Two bosons in a one-dimensional trap with a point barrier

Two identical bosons A of mass 1 move on a continuous line, each in a harmonic trap with ħ = ω = 1, at whose centre sits a fixed point barrier B. Pairs repel by gδ(x − x′), with g(AA) = 5 and g(AB) = 5. E is the third level of even parity.

Bounds are rounded outwards (lower ones down, upper ones up). Gaps come from the printed numbers.

In mass-scaled coordinates this is a plane oscillator, where a pair of reduced mass μ makes a δ line of strength γ = g√μ: 5√(1/2) = 3.5355 for AA and 5√1 = 5.0000 for AB. Each ordering fills a wedge of angle φ, with cos²φ = (1/2) × 1/1² = 1/2 (45.00°) for AAB and φ = 90° for ABA. Free levels are 1, 3, 3, 5, 5, 5, 7, 7, …, and hard cores on all three pairs give 3 + 180°/90.00° in ABA, so 3 ≤ E ≤ 5.

In the free states with (2, 0) and (0, 2) quanta along and across AA, √π V = 3.5355 × [[1, 0], [0, 1/2]] + 2 × 5.0000 × [[3/8, 3/8], [3/8, 3/8]] ≈ [[7.286, 3.750], [3.750, 5.518]], with eigenvalues 2.549 and 10.255, so first order estimates 3 + 10.255/√π = 8.786, beyond even the hard-core value.

Weinstein weakens each line by letting it act on only n Hermite modes. With G their free resolvent, each negative eigenvalue of 1/γ + G(ε) is a level lifted above ε. Take ε = 4.26 and the mode exp(−x²/2), which leaves 3.76 for the motion across. On one line G = Γ(−1.63)/2Γ(−1.13) = 0.15713. Between lines √π G = Σⱼ C(2j, j) 4⁻ʲ cos²ʲφ/(2j + 1 − ε):
AA and AB: −1/3.26 − (1/4)/1.26 + (3/32)/0.74 + (5/128)/2.74 + (35/2048)/4.74 + …, so the whole series gives G = −0.20244
AB and the other AB: −1/3.26, so G = −0.17306.
On AA and the normalized sum of the AB modes (whose coupling to AA gains √2), 1/γ + G = [[0.28284 + 0.15713, −0.28629], [−0.28629, 0.20000 + 0.15713 − 0.17306]], with eigenvalues −0.0016 and 0.626. Of three free levels under 4.26, two can stay, so E ≥ 4.26. At 4.31, [[0.474, −0.269], [−0.269, 0.221]] lifts zero of three, too few.

Rayleigh–Ritz with polynomials in each wedge's polar coordinates gives upper bounds. Gaps are relative to the shift from 3, about 1.72.
n | trial functions | lower | upper | gap | time
1 | hard cores | 4.26 | 5.00 | 43% | 40 ms
2 | hard cores | 4.30 | 5.00 | 41% | 50 ms
4 | 45 | 4.704 | 4.725 | 1.2% | 50 ms
8 | 91 | 4.7209 | 4.7245 | 0.21% | 80 ms
16 | 191 | 4.72355 | 4.72443 | 0.051% | 0.17 s
32 | 305 | 4.72417 | 4.72443 | 0.015% | 0.40 s
So 4.72417 ≤ E ≤ 4.72443. Eight modes give 4.491 without AA (whose trial ⟨V⟩ is 0.032) and 3.726 without AB (whose trial ⟨V⟩ is 0.251).

The same methods enclose the other low levels of this symmetry.
level | free | bounds (lower at n = 8) | all cores hard
lowest | 1 | [2.7750, 2.7761] | 1 + 180°/90.00° ≈ 3.000 in ABA
second | 3 | [4.11584, 4.11600] | 1 + 180°/45.00° ≈ 5.000 in AAB
fourth | 5 | [6.01457, 6.01512] | 3 + 180°/45.00° ≈ 7.000 in AAB
fifth | 5 | [6.6479, 6.6491] | 5 + 180°/90.00° ≈ 7.000 in ABA
sixth | 5 | [6.6763, 6.6834] | 1 + 540°/90.00° ≈ 7.000 in ABA

Scaling all couplings:
g(AA), g(AB) | lower at n = 16 | upper
0.5, 0.5 | 3.50384 | 3.50397
2.5, 2.5 | 4.4415 | 4.4426
10, 10 | 4.86298 | 4.86364
50, 50 | 4.97194 | 4.97242